Thermal magnetization of the spin-½ Ising antiferromagnet in a tilted field on the chain at T = 4

The infinite chain has a site at each integer. Bonds join sites that differ by 1. Each site has Pauli matrices X, Y, Z, and H is the sum of ZᵢZⱼ over bonds and −Xᵢ − Zᵢ over sites. Bound ⟨Z₁⟩, where spin 1 is on the site at 0, in any equilibrium state at temperature T = 4 that has all of H's symmetries.

Bounds are rounded outwards (lower ones down, upper ones up), unless marked "about". Gaps come from the printed numbers.

In equilibrium no local operator a can lower the free energy, which gives the energy–entropy balance ⟨a†[H,a]⟩/T ≥ ⟨a†a⟩ ln(⟨a†a⟩/⟨aa†⟩). The right side is convex, and so at least its tangent (1 + t)⟨a†a⟩ − c⟨aa†⟩ whenever c ≥ eᵗ.

Let spins 2, 3 and 4 be those at positions 1, −1 and 2. Then [H, X₁] = 2iY₁Z₂ + 2iY₁Z₃ − 2iY₁ and [H, Z₁] = 2iY₁, and so on. Symmetry, with complex conjugation, reduces the averages needed below to m₁ = ⟨Z₁⟩, m₂ = ⟨Z₁Z₂⟩, m₃ = ⟨X₁⟩, m₄ = ⟨Z₁Z₂Z₃⟩, m₅ = ⟨Z₂Z₃⟩ and m₆ = ⟨X₁Z₂⟩. Each inequality is scaled to whole numbers.

For a lower bound:
a = X₂ + iY₂ + Z₁X₂ + iZ₁Y₂ has ⟨a†a⟩ = 4 − 4m₂, ⟨aa†⟩ = 4 + 8m₁ + 4m₂ and ⟨a†[H,a]⟩ = 8m₁ − 8m₂ + 8m₃ − 8m₄ + 8m₅, and with t = 1/4, c = 9/7 gives 1 + 86m₁ + 57m₂ + 14m₃ − 14m₄ + 14m₅ ≥ 0.
a = X₁X₂ + iX₁Y₂ + iY₁X₂ − Y₁Y₂ has ⟨a†a⟩ = 4 − 8m₁ + 4m₂, ⟨aa†⟩ = 4 + 8m₁ + 4m₂ and ⟨a†[H,a]⟩ = −16 + 48m₁ − 32m₂ + 8m₃ + 16m₄ − 16m₅ − 8m₆, and with t = −1/4, c = 11/14 gives −27 + 170m₁ − 55m₂ + 14m₃ + 28m₄ − 28m₅ − 14m₆ ≥ 0.
a = X₂ + iY₂ + Z₂ + iZ₁Y₂ has ⟨a†a⟩ = 4 − 2m₂ + 2m₃ + 2m₆, ⟨aa†⟩ = 4 + 4m₁ + 2m₂ − 2m₃ − 2m₆ and ⟨a†[H,a]⟩ = 4 + 8m₁ − 8m₂ + 6m₃ − 4m₄ + 4m₅ + 8m₆, and with t = 1/2, c = 5/3 gives 10 + 52m₁ + 26m₂ − 29m₃ − 6m₄ + 6m₅ − 26m₆ ≥ 0.
a = X₂ + iY₂ − Z₁X₂ − iZ₁Y₂ has ⟨a†a⟩ = 4 − 8m₁ + 4m₂, ⟨aa†⟩ = 4 − 4m₂ and ⟨a†[H,a]⟩ = −16 + 40m₁ − 24m₂ + 8m₃ + 8m₄ − 8m₅ − 8m₆, and with t = −1/2, c = 5/8 gives −7 + 28m₁ − 21m₂ + 4m₃ + 4m₄ − 4m₅ − 4m₆ ≥ 0.
Stationarity, ⟨[H, Y₂]⟩ = 0, gives m₁ − m₃ + 2m₆ = 0.
Added with weights 9, 2, 4, 24, 116, these make −173 + 2110m₁ + 3m₂ + 18m₃ + 2m₄ − 2m₅ + 4m₆ ≥ 0. As no m exceeds 1 in size, m₁ ≥ 72/1055, about 0.068.

For an upper bound:
a = X₂ − iY₂ + Z₁X₂ − iZ₁Y₂ has ⟨a†a⟩ = 4 + 8m₁ + 4m₂, ⟨aa†⟩ = 4 − 4m₂ and ⟨a†[H,a]⟩ = −8m₁ − 8m₂ + 8m₃ − 8m₄ − 8m₅ + 8m₆, and with t = 1/8, c = 17/15 gives 1 − 330m₁ − 331m₂ + 60m₃ − 60m₄ − 60m₅ + 60m₆ ≥ 0.
a = X₂ − iY₂ − Z₂ has ⟨a†a⟩ = 3 + 2m₁ + 2m₃, ⟨aa†⟩ = 3 − 2m₁ − 2m₃ and ⟨a†[H,a]⟩ = 8 − 2m₁ − 8m₂ + 6m₃ − 4m₆, and with t = 1/2, c = 5/3 gives 15 − 41m₁ − 12m₂ − 29m₃ − 6m₆ ≥ 0.
a = X₂ − iY₂ − Z₁X₂ + iZ₁Y₂ has ⟨a†a⟩ = 4 − 4m₂, ⟨aa†⟩ = 4 − 8m₁ + 4m₂ and ⟨a†[H,a]⟩ = 16 − 8m₁ − 24m₂ + 8m₃ + 8m₄ + 8m₅, and with t = 1, c = 11/4 gives 7 − 24m₁ + 13m₂ + 2m₃ + 2m₄ + 2m₅ ≥ 0.
Stationarity, ⟨[H, Y₂]⟩ = 0, gives −m₁ + m₃ − 2m₆ = 0.
Added with weights 1, 5, 30, 16, these make 286 − 1271m₁ − m₂ − 9m₃ − 2m₆ ≥ 0. As no m exceeds 1 in size, m₁ ≤ 298/1271, about 0.234.

Imposing this for every a on k connected sites, at 12 equally spaced t up to ±1.1, with stationarity and positive density matrices on k + 1 sites, is a semidefinite program. Gaps are relative to a 14-site cluster's uncertified 0.15.
k | shapes of k sites | unknown averages | m₁ ≥ | m₁ ≤ | gap | time
1 | 1 | 6 | −0.080 | 0.288 | 245% | 0.1 s
2 | 1 | 20 | 0.109 | 0.185 | 51% | 0.4 s
3 | 1 | 63 | 0.136 | 0.164 | 19% | 2 s

At k = 3, the range is [−0.943, 0.541] without the balance inequalities, [0.129, 0.227] with only the negative t, [0.114, 0.169] with only the positive t, and [0.135, 0.167] with four t up to ±0.9. Leaving out stationarity gives [0.125, 0.176]. At other temperatures, with the t spaced to suit, it is [0.053, 0.057] at T = 16, [0.092, 0.102] at T = 8, [0.155, 0.220] at T = 2 and [0.134, 0.245] at T = 1.